Torsional levels of ethyl isocyanate

Let φ be the C–C–N–C dihedral angle of ethyl isocyanate (SMILES CCN=C=O). In cm⁻¹, on 2π-periodic functions,

H = −(d/dφ)F(d/dφ) + V, F = 4.45 + 1.37 cos φ + 1.13 cos 2φ + 0.25 cos 3φ,
V = 50 − 46 cos φ + 6 cos 2φ + 20 cos 3φ + 2 cos 4φ.

V was fitted to MP2/def2-TZVP energies along a relaxed scan (rms error under 0.5 cm⁻¹ before rounding), and F to the inverse reduced moment of inertia; the rounded numbers define H. Let E₀ < E₁ < … be the levels whose states are even in φ. Bound the ground level E₀ and the spacings above it, and find what they prove about the shape of ethyl isocyanate. All claims are about this model, not about experiment.

Bounds, including derived ones, the tabulated min U and any figure marked "at least", are rounded outwards (lower ones down, upper ones up). Percentages come from the printed numbers.

Between 0° and 180°, V peaks at 0° (32.0) and 136° (94.7). The well at 51° has V = 0.16 and V″ = 223.53, so its harmonic quantum is √(2·4.8549·223.53) = 46.59 and its harmonic ground level 23.46. The well at 180° has V = 84.00 and V″ = 78.000, so its harmonic quantum is √(2·3.9600·78.000) = 24.85 and its harmonic ground level 96.43.

For any S(φ), Barta's inequality with exp S gives E₀ ≥ min U, where U = V − (FS′)′ − FS′². A cosine series S makes U a polynomial in cos φ, whose minimum is checked by Sturm's theorem.

S = 3.16 cos φ − 1.16 cos 2φ gives U ≈ 22.73 − 8.55 cos φ + 4.86 cos 2φ − 4.55 cos 3φ + 9.03 cos 4φ − 3.12 cos 5φ + 0.60 cos 6φ + 0.34 cos 7φ, with the minima 13.33 at 45° and 13.75 at 132°.

S = 3.234 cos φ − 1.0876 cos 2φ − 0.0878 cos 3φ gives a U with the minima 16.096 at 31°, 16.092 at 68° and 16.094 at 119°.

S = 3.3463 cos φ − 1.19994 cos 2φ − 0.0048 cos 3φ − 0.06273 cos 4φ + 0.03098 cos 5φ − 0.01088 cos 6φ gives a U with the minima 16.5512 at 21°, 16.5515 at 53°, 16.5517 at 81° and 16.5531 at 145°.

cosines in S | best min U found | distance to the upper bound 16.598426, relative to the zero-point energy 16.4 | time
1 | 0.1 | 101% | 60 ms
2 | 13.3 | 20% | 100 ms
3 | 16.09 | 3.1% | 100 ms
4 | 16.11 | 3.0% | 200 ms
6 | 16.551 | 0.29% | 300 ms
8 | 16.587 | 0.070% | 500 ms
12 | 16.59813 | 0.0018% | 1.6 s

Excited levels need another argument. Keep cos mφ for m ≤ M. Within the omitted waves H ≥ 3.27m², and only the first 4 of them couple back, so a finite matrix bounds every level from below. That floor passes E₃ only from m ≈ √(96.23/3.27) = 5.4. The upper ends are Ritz values, and the results after this table use M = 16.

M | E₀ | E₃ | time
6 | [16.591, 16.610] | [95.88, 96.46] | 6 ms
8 | [16.5979, 16.5993] | [96.206, 96.254] | 10 ms
10 | [16.598409, 16.598454] | [96.2275, 96.2294] | 9 ms
12 | [16.598425, 16.598426] | [96.228271, 96.228318] | 10 ms
14 | [16.598425, 16.598426] | [96.228290, 96.228292] | 10 ms
16 | [16.598425, 16.598426] | [96.228290, 96.228291] | 20 ms

In this table Barta's bound with 4 cosines is passed at M = 6. The lowest harmonic level, 23.46, is too high by at least 6.8.

With E₁ in [50.6429, 50.6430], the spacing E₁ − E₀ is 34.044 to 34.045. The same truncation works in the other sector, where the bounds are subtracted before rounding. Among sin mφ, the lowest level is 7.2124 to 7.2125 above E₀. E₀ is about 15.4 below the lowest peak, at 0°.

Which levels belong to the well at 180°? A Ritz vector's residual, over the certified distance to the neighbouring levels, bounds the error in any probability (Davis–Kahan), here by 0.0004. The weights from 136° to 180°, with its symmetric images, are:

level | energy | weight
E₀ | [16.598425, 16.598426] | ≤ 0.001
E₁ | [50.6429, 50.6430] | ≤ 0.001
E₂ | [86.7557, 86.7558] | [0.244, 0.245]
E₃ | [96.228290, 96.228291] | [0.662, 0.664]

So E₃ is the first of these levels to lie mostly in that range. But it is above the well's rim, 94.7, so it is not a separate conformer.

Gaps and ratios use the printed bounds unless stated. Intermediate decimals and uncertified values are each rounded from full precision, but the harmonic levels use the printed ones.